Low levels of a Martin-type power law for bottomonium, bounded by tangent power laws

In the continuum in three dimensions, H = −0.2∇² + V(r), in GeV and GeV⁻¹, for two quarks of mass 5, with V(r) = 7r^(1/10) − 8. A level (n,ℓ) has n radial nodes and angular momentum ℓ. Bound (0,0), (0,1), (0,3), (2,0), (1,2), (0,4), (2,1), (1,3) and (3,0), with errors relative to each level's kinetic energy.

Bounds are rounded outwards (lower ones down, upper ones up). Errors and gaps come from the printed numbers.

Here V′ = 0.7/r^(9/10) is positive, and V″ = −0.63/r^(19/10). If V is a convex function of h(r), each tangent c + a h lies below V and bounds every level from below, by min–max. Concavity gives upper bounds. Any contact radius t is valid. The tables round the best t, and give the tangent's a and c, the level in the potential a h, and the bound that results. Errors are measured from the middle of the node count's intervals, in the last table.

For h = −1/r, rV″ + 2V′ = 0.77/r^(9/10) is positive, so V is convex in h. Then a = 0.7t^(11/10) and c = 7.7t^(1/10) − 8. The Coulomb levels give E ≥ c − 1.25a²/N², with N = n + ℓ + 1. This is best where t³V′ = 0.7t^(21/10) equals 0.4N².
level | N | t | a | c | level of a h | lower | error
(0,0) | 1 | 0.77 | 0.5251 | −0.4986 | −0.3447 | −0.844 | 42%
(0,1) | 2 | 1.48 | 1.07742 | 0.0079 | −0.3628 | −0.355 | 22%
(0,3) | 4 | 2.9 | 2.258 | 0.5651 | −0.3983 | 0.166 | 11%
(2,0) | 3 | 2.2 | 1.66634 | 0.3317 | −0.3857 | −0.054 | 72%
(1,2) | 4 | 2.9 | 2.258 | 0.5651 | −0.3983 | 0.166 | 33%
(0,4) | 5 | 3.5 | 2.777 | 0.7277 | −0.3856 | 0.342 | 8.9%
(2,1) | 4 | 2.9 | 2.258 | 0.5651 | −0.3983 | 0.166 | 55%
(1,3) | 5 | 3.5 | 2.777 | 0.7277 | −0.3856 | 0.342 | 27%
(3,0) | 4 | 2.9 | 2.258 | 0.5651 | −0.3983 | 0.166 | 76%

For h = r², rV″ − V′ = −1.33/r^(9/10) is negative, so V is concave in h. Then a = 0.35/t^(19/10) and c = 6.65t^(1/10) − 8. The oscillator gives E ≤ c + M√(0.2a), with M = 4n + 2ℓ + 3. This is best where t³V′ = 0.7t^(21/10) equals 0.1M².
level | M | t | a | c | level of a h | upper | error
(0,0) | 3 | 1.13 | 0.27747 | −1.2682 | 0.7067 | −0.561 | 39%
(0,1) | 5 | 1.83 | 0.11102 | −0.9357 | 0.7451 | −0.190 | 23%
(0,3) | 9 | 3.2 | 0.03840 | −0.5297 | 0.7887 | 0.259 | 13%
(2,0) | 11 | 3.9 | 0.02637 | −0.3805 | 0.7988 | 0.419 | 49%
(1,2) | 11 | 3.9 | 0.02637 | −0.3805 | 0.7988 | 0.419 | 31%
(0,4) | 11 | 3.9 | 0.02637 | −0.3805 | 0.7988 | 0.419 | 10%
(2,1) | 13 | 4.6 | 0.01927 | −0.2536 | 0.8070 | 0.554 | 43%
(1,3) | 13 | 4.6 | 0.01927 | −0.2536 | 0.8070 | 0.554 | 26%
(3,0) | 15 | 5.2 | 0.015264 | −0.1581 | 0.8288 | 0.671 | 49%

For h = ln r, rV″ + V′ = 0.07/r^(9/10) is positive, so V is convex in h. Then a = 0.7t^(1/10) and c = −8 + 7t^(1/10) − 0.7t^(1/10) ln(t). By scaling, E ≥ c + a[ε − ½ ln(5a)], where ε is a node-count bound for −∇² + ln r.
level | ε | t | a | c | level of a h | lower | error
(0,0) | 1.0443 | 0.92 | 0.6942 | −1.0002 | 0.2930 | −0.708 | 3.1%
(0,1) | 1.6411 | 1.63 | 0.73505 | −1.00863 | 0.72791 | −0.2808 | 1.6%
(0,3) | 2.2841 | 3 | 0.781286 | −1.04547 | 1.25224 | 0.2067 | 0.86%
(2,0) | 2.2896 | 3 | 0.78129 | −1.0455 | 1.2565 | 0.211 | 4.3%
(1,2) | 2.3874 | 3.3 | 0.788768 | −1.05405 | 1.34195 | 0.2879 | 2.3%
(0,4) | 2.4971 | 3.7 | 0.797844 | −1.06540 | 1.44035 | 0.3749 | 0.69%
(2,1) | 2.4909 | 3.7 | 0.79784 | −1.0654 | 1.4354 | 0.370 | 3.5%
(1,3) | 2.5797 | 4 | 0.804089 | −1.07382 | 1.51491 | 0.4410 | 1.9%
(3,0) | 2.5957 | 4.1 | 0.806077 | −1.07660 | 1.53055 | 0.453 | 4.7%

For h = √r, rV″ + V′/2 = −0.28/r^(9/10) is negative, so V is concave in h. Then a = 1.4/t^(2/5) and c = 5.6t^(1/10) − 8. By scaling, E ≤ c + 0.2ε(5a)^(4/5), where ε is a node-count bound for −∇² + √r.
level | ε | t | a | c | level of a h | upper | error
(0,0) | 1.8334 | 0.99 | 1.40564 | −2.4056 | 1.7449 | −0.660 | 11%
(0,1) | 2.3005 | 1.69 | 1.1349 | −2.0983 | 1.8450 | −0.253 | 5.9%
(0,3) | 2.9545 | 3.1 | 0.890396 | −1.7292 | 1.9514 | 0.223 | 3.3%
(2,0) | 3.0512 | 3.3 | 0.86841 | −1.6899 | 1.9754 | 0.286 | 15%
(1,2) | 3.1204 | 3.5 | 0.84820 | −1.6526 | 1.9825 | 0.330 | 8.3%
(0,4) | 3.2124 | 3.7 | 0.82956 | −1.6172 | 2.0050 | 0.388 | 2.6%
(2,1) | 3.2859 | 4 | 0.80409 | −1.56729 | 2.00034 | 0.434 | 13%
(1,3) | 3.3576 | 4.2 | 0.78855 | −1.5358 | 2.0123 | 0.477 | 7.0%
(3,0) | 3.4522 | 4.4 | 0.77401 | −1.5057 | 2.0384 | 0.533 | 15%

A validated node count gives the true levels. They are shown with the gap between the best bounds above and the uncertified kinetic energy and mean radius:
level | E between | envelope gap | ⟨T⟩ | ⟨r⟩
(0,0) | −0.6972 and −0.6971 | 14% | 0.348 | 1.05
(0,1) | −0.27484 and −0.27483 | 7.6% | 0.368 | 1.76
(0,3) | 0.21006 and 0.21007 | 4.2% | 0.391 | 3.13
(2,0) | 0.2279 and 0.2280 | 19% | 0.392 | 3.53
(1,2) | 0.29702 and 0.29703 | 11% | 0.395 | 3.66
(0,4) | 0.37764 and 0.37765 | 3.3% | 0.399 | 3.81
(2,1) | 0.3840 and 0.3841 | 16% | 0.399 | 4.19
(1,3) | 0.44876 and 0.44877 | 9.0% | 0.402 | 4.33
(3,0) | 0.4718 and 0.4719 | 20% | 0.403 | 4.73

Of the eight steps between these levels in order of energy, the envelopes prove (0,0) < (0,1), (0,1) < (0,3), (2,0) < (1,2), (1,2) < (0,4) and (2,1) < (1,3). Convexity in −1/r itself (Baumgartner–Grosse–Martin) puts (1,2) above (0,3), (2,1) above (1,2), (1,3) above (0,4) and (3,0) above (2,1), in fact by 0.087, 0.087, 0.071 and 0.088. Concavity in r² puts (2,0) below (1,2), (1,2) below (0,4) and (2,1) below (1,3), in fact by 0.069, 0.081 and 0.065.